Ground-state bootstrap of a chain of quartic oscillators

On the whole of ℝ³, with ħ = 1, H = ½(p_x² + p_y² + p_z²) + V and
  V = (x² + y² + z²) + 0.5(x⁴ + y⁴ + z⁴) + (x²y² + y²z²).
Bound the ground energy E₀ on both sides.

Bounds, including derived ones, are rounded outwards (lower ones down, upper ones up). Widths and growth factors come from the printed numbers, and keep two significant digits.

Expanded, V = 0.5x⁴ + x²y² + 0.5y⁴ + y²z² + 0.5z⁴ + x² + y² + z². The ground state is invariant under z → −z, y → −y, x → −x and (x, z) → (z, x). The partial derivatives of V are
  V_x = 2x³ + 2xy² + 2x
  V_y = 2x²y + 2y³ + 2yz² + 2y
  V_z = 2y²z + 2z³ + 2z
Stationarity, ⟨[H, O]⟩ = 0, gives
  O = xp_x: ⟨p_x²⟩ = 2⟨x⁴⟩ + 2⟨x²y²⟩ + 2⟨x²⟩
  O = yp_y: ⟨p_y²⟩ = 2⟨x²y²⟩ + 2⟨y⁴⟩ + 2⟨y²z²⟩ + 2⟨y²⟩
So E₀ = ⟨ε⟩, with ε = 1.5x⁴ + 3x²y² + 1.5y⁴ + 3y²z² + 1.5z⁴ + 2x² + 2y² + 2z².

Every state has ⟨O†O⟩ ≥ 0, and the ground state also has ⟨O†[H, O]⟩ ≥ 0, as O cannot lower its energy. For O = ∂_x + W, with a polynomial W, these are ⟨P⟩ ≥ 0 and ⟨N⟩ ≥ 0, where
  P = xV_x + W² − W_x, N = ½V_xx − 2WV_x + 0.5|∇W|², and likewise in the other variables.

From below:
  O = ∂_x + 1.7x: P₁ = 2x⁴ + 2x²y² + 4.89x² − 1.7
  O = ∂_y + 1.8y: P₂ = 2x²y² + 2y⁴ + 2y²z² + 5.24y² − 1.8
  O = ∂_z + 1.7z: P₃ = 2y²z² + 2z⁴ + 4.89z² − 1.7
  ε − 0.5P₁ − 0.5P₂ − 0.5P₃ = 0.5x⁴ + x²y² + 0.5y⁴ + y²z² + 0.5z⁴ − 0.445x² − 0.62y² − 0.445z² + 2.6
This equals 2.39 + 0.3x²y² + 0.3y²z² + vᵀGv, where the positive pivots of G's Gaussian elimination show that it is a sum of squares:
  v = (z², y², x², 1), G = [0.5, 0.35, 0, −0.2225; 0.35, 0.5, 0.35, −0.31; 0, 0.35, 0.5, −0.2225; −0.2225, −0.31, −0.2225, 0.21], pivots ≈ 0.50, 0.26, 0.020, 0.012
Hence E₀ ≥ 2.39.

From above:
  O = ∂_x + 2.2x: N₄ = −8.8x⁴ − 8.8x²y² − 5.8x² + y² + 3.42
  O = ∂_y + 2.3y: N₅ = −9.2x²y² − 9.2y⁴ − 9.2y²z² + x² − 6.2y² + z² + 3.645
  O = ∂_z + 2.2z: N₆ = −8.8y²z² − 8.8z⁴ + y² − 5.8z² + 3.42
  −ε − 0.25N₄ − 0.23N₅ − 0.25N₆ = 0.7x⁴ + 1.316x²y² + 0.616y⁴ + 1.316y²z² + 0.7z⁴ − 0.78x² − 1.074y² − 0.78z² − 2.54835
This equals −3.03 + 0.43x²y² + 0.43y²z² + vᵀGv:
  v = (z², y², x², 1), G = [0.7, 0.443, 0, −0.39; 0.443, 0.616, 0.443, −0.537; 0, 0.443, 0.7, −0.39; −0.39, −0.537, −0.39, 0.48165], pivots ≈ 0.70, 0.34, 0.12, 0.013
Hence E₀ ≤ 3.03.

Give weight 1 to x, y and z and weight 2 to each momentum. Both conditions, for all O up to a total weight, and stationarity, for products of two such O, form a semidefinite program in the moments. Its least and greatest ⟨H⟩ bound E₀, and its duals are checked exactly. The width between the bounds is relative to the zero-point energy, E₀ − min V ≈ 2.65.

constraints | free moments | lower | upper | width | seconds
⟨V⟩ with position moments only | 6 | 0 | none | — | 0.04
weight 2, without ⟨O†[H, O]⟩ ≥ 0 | 6 | 2.40 | none | — | 0.06
weight 2 (13 operators) | 6 | 2.40 | 3.00 | 0.23 | 0.09
weight 3 (32 operators) | 14 | 2.64432 | 2.660 | 0.0059 | 0.2
weight 4 (71 operators) | 27 | 2.6451043 | 2.645200 | 3.6×10⁻⁵ | 0.5
weight 5 (140 operators) | 49 | 2.64510638 | 2.64510642 | 1.5×10⁻⁸ | 1

Trial states give E₀ ≤ 2.6479 (Hartree product) and E₀ ≤ 2.64510639 (24 oscillator states a variable). The bootstrap's upper bound passes the first at weight 4.

With constraints left out at weight 4, each bound's distance from the opposite end of the best interval, [2.64510638, 2.64510639], grows by the factor in brackets:

restriction | lower | upper
momenta appear in no product | 2.6414 (×1800) | 2.93 (×3000)
⟨O†O⟩ only without momenta | 2.47 (×84000) | 2.664 (×200)
⟨O†[H, O]⟩ ≥ 0 only to weight 3, stationarity kept | 2.64432 (×380) | 2.660 (×160)
⟨O†O⟩ only to weight 3 | 2.64440 (×340) | 2.6474 (×24)
no O of weight 4 acts on y | 2.64481 (×140) | 2.6529 (×83)

The same constraints bound other means. The further columns are uncertified.

mean of | certified at weight 4 | a loose optimum at weight 2, without ⟨O†[H, O]⟩ ≥ 0 | Hartree product state
x² | [0.25348, 0.25356] | 0.2903 | 0.25
y² | [0.24021, 0.24029] | 0.27 | 0.24
x²y² | [0.05821, 0.05830] | 0 within 10⁻⁴ | 0.060
x²z² | [0.06433, 0.06442] | 0.14 | 0.064
x⁴ | [0.18381, 0.18393] | 0.1402 | 0.18
p_x² | [0.99122, 0.99134] | 0.86 | 0.99

The loose optimum has ⟨x⁴⟩/⟨x²⟩² = 1.66, while the true ratio is in [2.858, 2.863]. O = x − 0.04x³ − 0.04xy² has zero mean, ⟨O[H, O]⟩ ≤ 0.4619 and ⟨O²⟩ ≥ 0.2346, so E₁ − E₀ ≤ 1.969 (diagonalization gives 1.968). The harmonic approximation min V + ½Σω, with min V ≈ 0 and ω ≈ 1.41, 1.41, 1.41, gives 2.115, which is provably too low.